Is there a complete gap above band 6 of a hexagonal lattice with plane group p3?

An atom in the infinite continuum has H = −∇² + V with

V = 0.6 [sin x − sin y − sin(x − y)] + 0.2 [cos(2x − y) + cos(x − 2y) + cos(x + y)] + 0.1 [sin(3x − y) − sin(2x − 3y) − sin(x + 2y)].

The coordinates are the phases bᵢ·r of the cell's reciprocal basis, so ∇² = ∂x² + ∂x∂y + ∂y², with energies in units of ħ²b₁²/2m. Reciprocal vectors G = (h, j) have integer entries, and |G|² = h² + hj + j². Bound Δ = min E₇(k) − max E₆(k), over the whole Brillouin zone of the primitive cell.

Bounds are rounded outwards (lower ones down, upper ones up), and squared distances are rounded up. Percentages and bounds on Δ come from the printed numbers, unless marked “before rounding” or “by slope”.

Term by term V ≥ −(0.6×3 + 0.2×3 + 0.1×3) = −2.7, and subdividing the cell proves V ≥ v = −1.22. Treated as separate oscillators (uncertified), the wells give Δ ≈ 1.3.

well at (in units of π) | per primitive cell | V | curvatures κ | quanta √(2κ) | lowest level
(4/3, 2/3) | 1 | −1.22 | 0.789, 0.789 | 1.26, 1.26 | 0.04

Symmetry and time reversal leave 1/6 of the zone, a triangle with corners Γ = (0, 0), K′ = (2/3, −1/3) and K = (1/3, 1/3), where |k|² ≤ 1/3. Plane waves up to a cutoff give upper bounds. On the rest H(k) ≥ d(G) = (|G| − |k|max)² − 1.22. If every d exceeds 2.1, subtracting Σ V|G⟩⟨G|V/(d − 2.1) over them (Schur) gives a lower matrix, whose levels below 2.1 are lower bounds at every k. Where a coarse search puts the edges, the two matrices give:

G² up to | waves | least d | E₆ at M = (1/2, 0) | E₇ at Γ
3 | 13 | (√4 − 0.577)² − 1.22 ≈ 0.8 | ≤ 1.629, no lower bound | ≤ 1.762, no lower bound
4 | 19 | (√7 − 0.577)² − 1.22 ≈ 3.1 | [1.455, 1.563] | [1.680, 1.694]
13 | 55 | (√16 − 0.577)² − 1.22 ≈ 10.5 | [1.53830, 1.53848] | [1.691223, 1.691270]
27 | 97 | (√28 − 0.577)² − 1.22 ≈ 21.0 | [1.538346, 1.538348] | [1.691241, 1.691242]

With 97 waves, the symmetry points and corners show that Δ ≤ 1.692 − 1.538 = 0.154:

k | levels for V = 0 | lower bands, roughly | E₆ | E₇
Γ | 0, 1 (×6) | −0.40, 0.52, 0.52, 0.74, 1.07 | [1.070, 1.071] | [1.691, 1.692]
M = (1/2, 0) | 1/4 (×2), 3/4 (×2), 7/4 (×4) | −0.35, 0.20, 0.44, 0.88, 1.52 | [1.538, 1.539] | [1.694, 1.695]
K′ | 1/3 (×3), 4/3 (×3), 7/3 (×6) | −0.34, 0.20, 0.36, 1.19, 1.26 | [1.306, 1.307] | [2.026, 2.027]

In between, use that H(k) − |k|² is affine in k. Cut the domain into six cells and freeze the six lowest states of each centre. Their top Ritz value is at least E₆ and convex in k, so the corners prove E₆ ≤ 1.685:

corners | top Ritz value there
Γ, (1/3, −1/6), (1/6, 1/6) | 1.140, 1.358, 1.358
(1/6, 1/6), (1/3, −1/6), (1/3, 1/12) | 1.367, 1.389, 1.465
(1/6, 1/6), (1/3, 1/12), K | 1.497, 1.513, 1.676
(1/3, −1/6), (1/2, 0), (1/3, 1/12) | 1.387, 1.603, 1.471
(1/3, −1/6), K′, (1/2, 0) | 1.685, 1.465, 1.604
(1/3, 1/12), (1/2, 0), K | 1.661, 1.603, 1.370

For E₇, cut the domain afresh, and in each cell add to the lower matrix a large multiple of the projector on the centre's six lowest states. That has rank six, so the least eigenvalue μ is still at most E₇. For any point c, μ − |k − c|² is concave in k, so its least value at the corners bounds the whole cell. With rounded entries this gives E₇ ≥ 1.597:

corners | μ there | c | squared distance to c | least difference
Γ, (1/3, −1/6), (1/6, 1/6) | 1.620, 1.878, 1.885 | Γ | 0, 0.084, 0.084 | 1.620
(1/6, 1/6), (1/3, −1/6), (1/3, 1/12) | 1.905, 1.879, 1.793 | (1/3, 1/12) | 0.021, 0.063, 0 | 1.793
(1/6, 1/6), (1/3, 1/12), K | 1.786, 1.756, 1.633 | K | 0.084, 0.063, 0 | 1.633
(1/3, −1/6), (1/2, 0), (1/3, 1/12) | 1.896, 1.636, 1.799 | (1/2, 0) | 0.084, 0, 0.021 | 1.636
(1/3, −1/6), K′, (1/2, 0) | 1.620, 1.849, 1.638 | (0.4, −0.1) | 0.014, 0.064, 0.030 | 1.606
(1/3, 1/12), (1/2, 0), K | 1.597, 1.636, 1.968 | (1/3, 1/12) | 0, 0.021, 0.063 | 1.597

Conversely, E₆ ≥ 1.5383466 at M = (1/2, 0) and E₇ ≤ 1.6912413 at Γ, so Δ ≤ 0.1528947. The slack is the distance to that, as a share of its size. Now bisect the worst cell repeatedly, each half keeping its parent's bound if that is better. Here the corner values and distances aren't rounded. For comparison, the last column uses only that √(E + 1.22) has slope at most 1 in k, with at least as many cells.

cells | max E₆ ≤ | min E₇ ≥ | Δ ≥ | slack | time | Δ ≥, by slope
1 + 1 | 2.050 | 1.195 | −0.855 | 659% | 13 ms | −1.633
6 + 6 | 1.685 | 1.597 | −0.088 | 158% | 0.1 s | −0.983
24 + 24 | 1.587 | 1.652 | 0.065 | 57% | 0.5 s | −0.380
100 + 100 | 1.5439 | 1.6912 | 0.1473 | 3.7% | 2.0 s | −0.058
400 + 100 | 1.5383483 | 1.6912411 | 0.1528928 | 0.0012% | 3.9 s | 0.085

So 0.1528928 ≤ Δ ≤ 0.1528947, and the gap is complete. Before rounding, the cutoff's uncertainty in the two levels behind the upper bound makes up 58% of this interval. Discarding the cells whose bounds rule them out puts the maximum within 0.0023 of M = (1/2, 0) and the minimum within 0.00029 of Γ, up to symmetry, so the gap is indirect. The oscillator estimate is about 8.5 times the gap.

The same proof at other depths gives:

V scaled by | max E₆ | min E₇ | Δ
0.25 | [1.761, 1.763] | [1.199, 1.200] | [−0.564, −0.561]
0.5 | [1.699, 1.700] | [1.388, 1.389] | [−0.312, −0.310]
0.75 | [1.628, 1.629] | [1.553, 1.554] | [−0.076, −0.074]
1 | [1.5383466, 1.5383483] | [1.6912411, 1.6912413] | [0.1528928, 0.1528947]

The gap opens between 0.75 and 1 times this depth.